Order of two Bloch levels at M in a hexagonal lattice with space group P3̄1m

A particle in the infinite continuum has H = −∇² + V, with

V = 0.8 C₁ + 0.6 C₂
C₁ = [cos x + cos y + cos(x − y)] cos z
C₂ = cos(2x − y + z) + cos(x − 2y − z) + cos(x + y − z)

The coordinates are the phases bᵢ·r of the cell's reciprocal basis, so ∇² = ∂x² + ∂x∂y + ∂y² + 1.5∂z², with energies in units of ħ²b₁²/2m. Reciprocal vectors G = (h, j, l) have integer entries, and |G|² = h² + hj + j² + 1.5l².

At Bloch vector k = (1/2, 0, 0), sector A is odd under (x, y, z) → (−x, −x + y, z) and (−x, −y, −z). Sector B is even under (−x, −x + y, z) and (−x, −y, −z). Bound their lowest levels, E_A and E_B, and Δ = E_B − E_A.

Bounds are rounded outwards (lower ones down, upper ones up). Percentages and bounds on Δ come from the printed numbers.

Term by term, V ≥ v = −(0.8×3 + 0.6×3) = −4.2.

Sector A has symmetrized waves of kinetic energy 0.25, 1.75, 1.75, …, of which 17 are needed.

function | kinetic energy t | mean square
f₁ = sin(x/2) | 0.25 | 1/2
f₂ = sin(3x/2 − y) + sin(x/2 + y) | 1.75 | 1
f₃ = sin(x/2) cos z | 1.75 | 1/4
f₄ = sin(3x/2) | 2.25 | 1/2
f₅ = sin(3x/2 − y + z) + sin(x/2 + y − z) | 3.25 | 1
f₆ = sin(3x/2 − y − z) + sin(x/2 + y + z) | 3.25 | 1
f₇ = sin(3x/2 − 2y) − sin(x/2 − 2y) | 3.25 | 1
f₈ = sin(3x/2) cos z | 3.75 | 1/4
f₉ = sin(5x/2 − y) + sin(3x/2 + y) | 4.75 | 1
f₁₀ = sin(3x/2 − 2y − z) − sin(x/2 − 2y − z) | 4.75 | 1
f₁₁ = sin(5x/2 − y + z) + sin(3x/2 + y − z) | 6.25 | 1
f₁₂ = sin(x/2) cos 2z | 6.25 | 1/4
f₁₃ = sin(3x/2 − y + 2z) + sin(x/2 + y − 2z) | 7.75 | 1
f₁₄ = sin(3x/2 − y − 2z) + sin(x/2 + y + 2z) | 7.75 | 1
f₁₅ = sin(3x/2) cos 2z | 8.25 | 1/4
f₁₆ = sin(3x/2 − 2y − 2z) − sin(x/2 − 2y − 2z) | 9.25 | 1
f₁₇ = sin(5x/2 − y + 2z) + sin(3x/2 + y − 2z) | 10.75 | 1

C₁f₁ = −(1/2) f₃ + (1/4) f₅ + (1/4) f₆ + (1/2) f₈
C₂f₁ = −(1/2) f₅ + (1/2) f₁₀ + (1/2) f₁₁
Vf₁ = −0.4 f₃ − 0.1 f₅ + 0.2 f₆ + 0.4 f₈ + 0.3 f₁₀ + 0.3 f₁₁
C₁f₃ = −(1/4) f₁ + (1/4) f₂ + (1/4) f₄ − (1/4) f₁₂ + (1/8) f₁₃ + (1/8) f₁₄ + (1/4) f₁₅
C₂f₃ = −(1/4) f₂ + (1/4) f₇ + (1/4) f₉ − (1/4) f₁₃ + (1/4) f₁₆ + (1/4) f₁₇
Vf₃ = −0.2 f₁ + 0.05 f₂ + 0.2 f₄ + 0.15 f₇ + 0.15 f₉ − 0.2 f₁₂ − 0.05 f₁₃ + 0.1 f₁₄ + 0.2 f₁₅ + 0.15 f₁₆ + 0.15 f₁₇

So f₁ has energy θ = 0.25, and squared couplings (after normalization) w₃ = 0.4²/2 = 0.08, w₅ = 0.1²×2 = 0.02, w₆ = 0.2²×2 = 0.08, w₈ = 0.4²/2 = 0.08, w₁₀ = 0.3²×2 = 0.18 and w₁₁ = 0.3²×2 = 0.18. Orthogonal to f₁ and f₃, H ≥ t + v ≥ 1.75 − 4.2 = −2.45. So E = −2.46 is a lower bound if the Schur complement of H − E on f₁ and f₃ is nonnegative. Each other function lowers that by at most the product of its couplings over t + v − E, which leaves 1/2 × [[a, b], [b, c]], with
a = 2.71 − 0.1/1.51 − 0.08/2.01 − 0.18/3.01 − 0.18/4.51 ≥ 2.504
c = 2.105 − 0.005/0.01 − 0.04/0.51 − 0.045/1.51 − 0.045/3.01 − 0.02/4.51 − 0.025/6.01 − 0.02/6.51 − 0.045/7.51 − 0.045/9.01 ≥ 1.459
b = −0.2
As a > 0 and ac ≥ b², E_A ≥ −2.46. From above, f₁ + u f₃ has energy (0.25 − 0.4 u + 0.875 u²)/(1 + 0.5 u²), and u = 0.26 gives E_A ≤ 0.20.

Sector B starts at t = 0.25, 0.75, 1.75, …, of which 24 are needed.

function | t | mean square
g₁ = cos(x/2) | 0.25 | 1/2
g₂ = cos(x/2 − y) | 0.75 | 1/2
g₃ = cos(x/2) cos z | 1.75 | 1/4
g₄ = cos(3x/2) | 2.25 | 1/2
g₅ = cos(x/2 − y + z) | 2.25 | 1/2
g₆ = cos(x/2 − y − z) | 2.25 | 1/2
g₇ = cos(3x/2 − y + z) + cos(x/2 + y − z) | 3.25 | 1
g₈ = cos(3x/2 − y − z) + cos(x/2 + y + z) | 3.25 | 1
g₉ = cos(3x/2 − 2y) + cos(x/2 − 2y) | 3.25 | 1
g₁₀ = cos(3x/2) cos z | 3.75 | 1/4
g₁₁ = cos(5x/2 − y) + cos(3x/2 + y) | 4.75 | 1
g₁₂ = cos(3x/2 − 2y − z) + cos(x/2 − 2y − z) | 4.75 | 1
g₁₃ = cos(5x/2 − 2y) + cos(x/2 + 2y) | 5.25 | 1
g₁₄ = cos(5x/2) | 6.25 | 1/2
g₁₅ = cos(5x/2 − y + z) + cos(3x/2 + y − z) | 6.25 | 1
g₁₆ = cos(x/2) cos 2z | 6.25 | 1/4
g₁₇ = cos(x/2 − y + 2z) | 6.75 | 1/2
g₁₈ = cos(5x/2 − 3y) + cos(x/2 − 3y) | 7.75 | 1
g₁₉ = cos(3x/2 − y − 2z) + cos(x/2 + y + 2z) | 7.75 | 1
g₂₀ = cos(3x/2) cos 2z | 8.25 | 1/4
g₂₁ = cos(3x/2 − 2y + 2z) + cos(x/2 − 2y + 2z) | 9.25 | 1
g₂₂ = cos(5x/2 − y + 2z) + cos(3x/2 + y − 2z) | 10.75 | 1
g₂₃ = cos(5x/2 − 2y + 2z) + cos(x/2 + 2y − 2z) | 11.25 | 1
g₂₄ = cos(7x/2 − 2y + 2z) + cos(3x/2 + 2y − 2z) | 15.25 | 1

C₁g₁ = (1/2) g₃ + (1/2) g₅ + (1/2) g₆ + (1/4) g₇ + (1/4) g₈ + (1/2) g₁₀
C₂g₁ = (1/2) g₇ + (1/2) g₁₂ + (1/2) g₁₅
Vg₁ = 0.4 g₃ + 0.4 g₅ + 0.4 g₆ + 0.5 g₇ + 0.2 g₈ + 0.4 g₁₀ + 0.3 g₁₂ + 0.3 g₁₅
C₁g₇ = (1/2) g₁ + (1/2) g₂ + (1/2) g₄ + (1/4) g₉ + (1/4) g₁₁ + (1/4) g₁₃ + (1/2) g₁₆ + (1/2) g₁₇ + (1/2) g₂₀ + (1/4) g₂₁ + (1/4) g₂₂ + (1/4) g₂₃
C₂g₇ = g₁ + g₁₄ + (1/2) g₁₈ + (1/2) g₁₉ + (1/2) g₂₁ + (1/2) g₂₄
Vg₇ = g₁ + 0.4 g₂ + 0.4 g₄ + 0.2 g₉ + 0.2 g₁₁ + 0.2 g₁₃ + 0.6 g₁₄ + 0.4 g₁₆ + 0.4 g₁₇ + 0.3 g₁₈ + 0.3 g₁₉ + 0.4 g₂₀ + 0.5 g₂₁ + 0.2 g₂₂ + 0.2 g₂₃ + 0.3 g₂₄

Here θ = 0.25, and w₃ = 0.4²/2 = 0.08, w₅ = 0.4² = 0.16, w₆ = 0.4² = 0.16, w₇ = 0.5²×2 = 0.5, w₈ = 0.2²×2 = 0.08, w₁₀ = 0.4²/2 = 0.08, w₁₂ = 0.3²×2 = 0.18 and w₁₅ = 0.3²×2 = 0.18. Keeping g₁ and g₇, with E = −3.47 below 0.75 − 4.2:
a = 3.72 − 0.08/1.02 − 0.32/1.52 − 0.08/2.52 − 0.08/3.02 − 0.18/4.02 − 0.18/5.52 ≥ 3.295
c = 13.44 − 0.16/0.02 − 0.16/1.52 − 0.08/2.52 − 0.08/4.02 − 0.08/4.52 − 0.44/5.52 − 0.16/6.02 − 0.36/7.02 − 0.08/7.52 − 0.5/8.52 − 0.08/10.02 − 0.08/10.52 − 0.18/14.52 ≥ 5.01
b = 1
As a > 0 and ac ≥ b², E_B ≥ −3.47. From above, g₁ + u g₇ has energy (0.25 + 2 u + 6.5 u²)/(1 + 2 u²), and u = −0.16 gives E_B ≤ 0.10.

So far −3.67 ≤ Δ ≤ 2.56, which leaves the order open. Now let P project on a sector's n functions of least kinetic energy, listed above or not. Ritz's upper bound ignores the rest. Schur's lower bound keeps the couplings to them, but lowers V to −4.2 among them. Aronszajn's lowers W = V + 4.2 ≥ 0 to WP(PWP)⁻¹PW, and also bounds the second level, which Temple's inequality needs.

sector | n | Ritz (upper) | Schur | Aronszajn | Temple | (upper − best lower)/splitting | time
A | 1 | 0.25 | −2.49 | −2.47 | no bound | 477% | 4 ms
A | 3 | 0.20 | −1.98 | −1.96 | no bound | 379% | 4 ms
A | 7 | 0.17 | −0.67 | −0.60 | no bound | 135% | 4 ms
A | 16 | 0.0744 | 0.0683 | 0.0685 | 0.0435 | 1.0% | 6 ms
A | 38 | 0.0716 | 0.0705 | 0.0705 | 0.0638 | 0.19% | 8 ms
A | 84 | 0.070903 | 0.070868 | 0.070868 | 0.070427 | 0.0061% | 17 ms
A | 190 | 0.07087487 | 0.07087481 | 0.07087481 | 0.07087356 | 1.1×10⁻⁵% | 66 ms
B | 1 | 0.25 | −3.46 | −3.46 | no bound | 651% | 3 ms
B | 4 | 0.15 | −2.25 | −2.05 | no bound | 386% | 3 ms
B | 10 | −0.26 | −1.05 | −0.92 | −24.91 | 116% | 4 ms
B | 24 | −0.444 | −0.540 | −0.527 | −1.024 | 15% | 6 ms
B | 53 | −0.4957 | −0.5002 | −0.4999 | −0.5554 | 0.74% | 13 ms
B | 119 | −0.499032 | −0.499089 | −0.499087 | −0.500475 | 0.0096% | 38 ms
B | 267 | −0.49908033 | −0.49908044 | −0.49908044 | −0.49908487 | 1.9×10⁻⁵% | 0.2 s

Hence −0.56995531 ≤ Δ ≤ −0.56995514, and B is lower. Among all the levels at this k (uncertified), E_A is band 2 and E_B is band 1.

First-order perturbation theory gives Δ = 0, missing the splitting. Second order gives 0.25 − 0.08/1.5 − 0.1/3 − 0.08/3.5 − 0.18/4.5 − 0.18/6 ≈ 0.070476 for A, which is provably too low, by about 0.070% of |Δ|. For B it gives 0.25 − 0.08/1.5 − 0.32/2 − 0.58/3 − 0.08/3.5 − 0.18/4.5 − 0.18/6 ≈ −0.249524, which is provably too high, by about 44% of |Δ|.

Against E_A ≈ 0.0709, at n = 7 the Ritz value, 0.1647, is 0.0938 too high and the Schur bound, −0.6663, is 0.7372 too low. The omitted part of the state has mean kinetic energy 4.9 and mean potential −0.3 (uncertified), where the bound assumes −4.2. Giving every omitted function the least of their kinetic energies, 3.75, makes the Schur bound −0.9715, which multiplies its error by 1.4.